Quantum bond vibrations in a C₁₀H₆ skeleton with one four-membered ring, one five-membered ring and one six-membered ring

In a Su–Schrieffer–Heeger model without Coulomb terms, 10 π electrons in all, each of spin ½, move on 10 carbon atoms, bonded along 1–2–3–4–5–6–1, 2–10–9–3, 4–7–8–9. The one-electron matrix h has −t on each of the 12 bonds, and each t is the coordinate of its own untruncated oscillator, with the potential (t − 1)²/κ and the quantum ω. In units of an unstrained bond's hopping, κ = 0.4 and ω = 0.2. Enclose the ground energy E, counted from the free oscillators' zero-point energy.

Bounds are rounded outwards (lower ones down, upper ones up), and both terms of a bond's energy are rounded so as to lower it. The tables' gaps come from the printed numbers.

At t = 1, det(x + h) = (x + 1)(x³ − 3x + 1)(x⁶ − x⁵ − 8x⁴ + 7x³ + 12x² − 8x − 1). The occupied Hückel levels are −2.533, −1.566, −1.532, −0.736, −0.347, which before rounding give −13.429. A Lewis structure that doubles 1–6, 2–10, 3–9, 4–5, 7–8, at t = 1.4, gives E ≤ −5·2.4 = −12.

At any geometry the electrons' energy is at least −tr|X|, with X = h − μ, and tr|X| ≤ tr(A + XA⁻¹X)/2 for every matrix A > 0. That is quadratic in the t's, so H lies above a set of softened harmonic oscillators. For μ = 0 and a diagonal A, each atom adds −A/2. A bond gains −ct², with c the mean of 1/A on its two atoms, and its ground energy is −c/(1 − κc) + (ω/2)(√(1 − κc) − 1).
A = 2, as in McClelland's bound, gives E ≥ −10·1 − 12(0.625 + 0.0106) = −17.6272. Better, take A = 1.8 on the six atoms with two bonds and 2.2 on the four atoms with three bonds:
three bonds of type 2–2: c = 5/9, 1 − κc = 7/9, energy −0.7143 − 0.0119
six bonds of type 2–3: c = 50/99, 1 − κc = 79/99, energy −0.633 − 0.0107
three bonds of type 3–3: c = 5/11, 1 − κc = 9/11, energy −0.5556 − 0.0096
So E ≥ −(6·1.8 + 4·2.2)/2 − 3·0.7262 − 6·0.6437 − 3·0.5652 = −17.5364.

From above, relaxing the bonds to t = 1 + κp, with p the bond order, moves the levels to −3.06, −1.96, −1.86, −0.96, −0.51, at an elastic cost of 1.664. From the unrounded levels, that determinant gives E ≤ −15.061, and mixing in states with one phonon and one electron–hole pair gives E ≤ −15.116 (30 ms). The unrounded levels' HOMO–LUMO gap goes from 0.456 to 0.779. The tables give upper minus lower bound relative to the upper bound's gain over Hückel, here 1.687. The choice A = |X|, with μ at the Fermi level, makes the inequality exact at one geometry. At the relaxed one its diagonal is 1.60, 1.86, 1.73, 1.96, 1.58, 1.67, 1.55, 1.62, 1.81, 1.35. The first two rows are worked above, and each later bound is a separate certificate with a full matrix A.
A | E ≥ | gap
a number | −17.6272 | 149%
by number of bonds | −17.5364 | 143%
|X| with every t ≈ 1.22 | −16.856 | 103%
|X| at the relaxed geometry | −15.332 | 13%
optimized (20 ms) | −15.320 | 12%

At the relaxed geometry the comparison potential touches the true one and is convex, so for classical nuclei that geometry is the global minimum (to 10⁻⁶ in energy). The optimized A leaves frequencies of 0.59, 0.71, 0.74, 0.76, 0.77, 0.79, 0.81, 0.83, 0.86, 0.88, 0.89, 0.91 times ω. Against the determinant it loses 0.259, 4.3% of that in the potential's minimum and 95.7% in zero-point energy, while the phonon admixture gains 0.055. Uncertified:
bonds | Hückel p | relaxed t | mean t in the lower bound
1–2 | 0.69 | 1.29 | 1.27
1–6 | 0.58 | 1.23 | 1.23
2–3 | 0.51 | 1.22 | 1.20
2–10 | 0.33 | 1.10 | 1.13
3–4 | 0.62 | 1.27 | 1.25
3–9 | 0.27 | 1.08 | 1.10
4–5 | 0.51 | 1.20 | 1.21
4–7 | 0.49 | 1.17 | 1.18
5–6 | 0.74 | 1.30 | 1.29
7–8 | 0.74 | 1.32 | 1.30
8–9 | 0.54 | 1.19 | 1.20
9–10 | 0.69 | 1.31 | 1.28

one change | range of relaxed t | E ≥, relaxed A | E ≥, optimized A | E ≤ | gap
ω = 0.03 | as above | −15.103 | −15.103 | −15.070 | 2.0%
ω = 0.3 | as above | −15.467 | −15.441 | −15.139 | 18%
ω = 0.5 | as above | −15.737 | −15.670 | −15.179 | 28%
ω = 1 | as above | −16.412 | −16.191 | −15.259 | 51%
κ = 0.1 | 1.03 to 1.08 | −13.913 | −13.911 | −13.848 | 15%
κ = 0.2 | 1.05 to 1.15 | −14.391 | −14.385 | −14.268 | 14%
κ = 0.3 | 1.06 to 1.23 | −14.864 | −14.854 | −14.691 | 13%
κ = 1.2 | 1.16 to 2.07 | unstable | −19.010 | −18.592 | 8.1%
κ = 1.5 | 1.18 to 2.36 | unstable | −20.397 | −19.926 | 7.2%